The transverse-field Ising model on an 11-site fragment of the triangular lattice, at Γ = 1

With Pauli matrices on 11 sites, H = C − Γ Σ Xᵢ and C = Σ J ZᵢZⱼ over 18 bonds:
J = 1 on 1–4, 2–3, 2–5, 2–6, 3–4, 3–6, 3–7, 4–7, 5–6, 5–8, 5–9, 6–7, 6–9, 6–10, 7–10, 8–9, 8–11, 9–10
Bound the lowest energy E₀.

Bounds are rounded outwards (lower ones down, upper ones up), and the values g(b) are rounded down before they are summed. Errors come from the printed bounds.

C is least, −10, in 2 configurations, such as {2,4,6,8,10} down, which frustrates 2–6, 3–7, 5–9, 6–10. So −10 − 11×1 = −21 ≤ E₀ ≤ −11, the energy with every X = 1. Give each site half of its bonds' energy, of size at most ½Σ|J|. Xᵢ anticommutes with that, so E₀ ≥ −2×√(1² + 0.5²) − 4×√(1² + 1.5²) − 4×√(1² + 2²) − √(1² + 3²) ≥ −21.554. That ignores frustration. Sharing out only 0.35C, and bounding the rest by C's minimum, E₀ ≥ −0.65×10 − 2×√(1² + 0.175²) − 4×√(1² + 0.525²) − 4×√(1² + 0.7²) − √(1² + 1.05²) ≥ −19.381.

No off-diagonal element is positive, so E₀ ≥ min Hψ/ψ over configurations, for any ψ > 0 (Barta). Take ψ = r^(C/2) with r = 0.73. If flipping site i raises C by 2bᵢ, then Hψ/ψ = Σ g(bᵢ) with g(b) = −b/2 − 0.73ᵇ, which is at least −3.152 at b = 6, −2.284 at 4, −1.89 at 3, −1.533 at 2, −1.23 at 1, −1 at 0, −0.87 at −1, −0.877 at −2, −1.071 at −3, −1.522 at −4, −3.608 at −6. The worst configuration at each value of C:
C | configurations | down spins of the worst | Hψ/ψ
−10 | 2 | {2,4,6,8,10} | 2g(3) + 5g(2) + 4g(1) ≥ −16.365
−8 | 40 | {2,4,6,8} | g(4) + 2g(3) + 2g(2) + 3g(1) + 2g(0) + g(−1) ≥ −15.69
−6 | 166 | {4,6,8} | g(6) + 2g(3) + 2g(1) + 4g(0) + 2g(−1) ≥ −15.132
−4 | 316 | {1,2,7,8} | g(4) + 2g(3) + 3g(1) + 2g(0) + g(−1) + 2g(−2) ≥ −14.378
−2 | 386 | {2…6,8,10} | 2g(4) + 5g(1) + 3g(−2) + g(−3) ≥ −14.42
0 | 388 | {2,4,8} | 3g(3) + 2g(1) + 2g(0) + 2g(−2) + g(−3) + g(−4) ≥ −14.477
2 | 310 | {1,3,8} | g(4) + g(3) + 3g(1) + g(−1) + 3g(−2) + g(−3) + g(−4) ≥ −13.958
4 | 184 | {1,2,8} | 2g(3) + 2g(1) + g(0) + g(−1) + 2g(−2) + g(−3) + 2g(−4) ≥ −13.979
6 | 118 | {4,8} | 2g(3) + 2g(1) + 4g(−2) + 2g(−3) + g(−6) ≥ −15.498
8 | 80 | {1,4,8} | g(3) + 2g(1) + g(−1) + 4g(−2) + 2g(−3) + g(−6) ≥ −14.478
10 | 34 | {1,8} | g(3) + 2g(1) + g(−1) + 2g(−2) + 2g(−3) + 2g(−4) + g(−6) ≥ −15.768
12 | 12 | {4} | g(3) + g(1) + g(−1) + 2g(−2) + 3g(−3) + 2g(−4) + g(−6) ≥ −15.609
14 | 6 | {2…10} | 2g(1) + 2g(−1) + 2g(−3) + 4g(−4) + g(−6) ≥ −16.038
16 | 4 | {1} | g(1) + 2g(−1) + 3g(−3) + 4g(−4) + g(−6) ≥ −15.879
18 | 2 | {} | 2g(−1) + 4g(−3) + 4g(−4) + g(−6) ≥ −15.72
So Barta's bound is E₀ ≥ −16.365.

The eigenvector certifies −14.12815 ≤ E₀ ≤ −14.12814. It has mean X ≈ 0.77, and weight ≈ 0.078 on the 2 minima of C. Optimized Barta and Rayleigh bounds, with sizes counted after symmetry, and errors from that upper end relative to the 3.12814 that it gains below −11:
  log ψ ∝ C (1 parameter): −16.335 (71%) and −13.950 (5.7%)
  a weight per bond (6 parameters): −15.199 (34%) and −13.994 (4.3%)
  + ZᵢZⱼ at distance 2 (13 parameters): −14.495 (12%) and −14.102 (0.84%)
  + all ZᵢZⱼ (20 parameters): −14.391 (8.4%) and −14.1206 (0.24%)
  + any function of each bᵢ (28 parameters): −14.269 (4.5%) and −14.1248 (0.11%)
Minimizing ⟨H⟩ subject only to ⟨O†O⟩ ≥ 0 needs no enumeration. It gives −14.657 (17%; 65 moments) with O spanned by 1 and single Paulis, −14.653 (17%; 139 moments) with bond ZZ too and −14.165 (1.2%; 845 moments, 0.5 s) with all bond strings.

The two simple lower bounds at other fields, each retuned, with wC shared out among the sites and the rest bounded by C's minimum:
Γ | w | anticommutation ≥ | r | Barta ≥ | E₀ ≤
0.25 | 0.1 | −12.35 | 0.546 | −11.01 | −10.22
3 | 1 | −38.17 | 0.8672 | −35.60 | −34.26
10 | 1 | −111.71 | 0.9533 | −110.91 | −110.42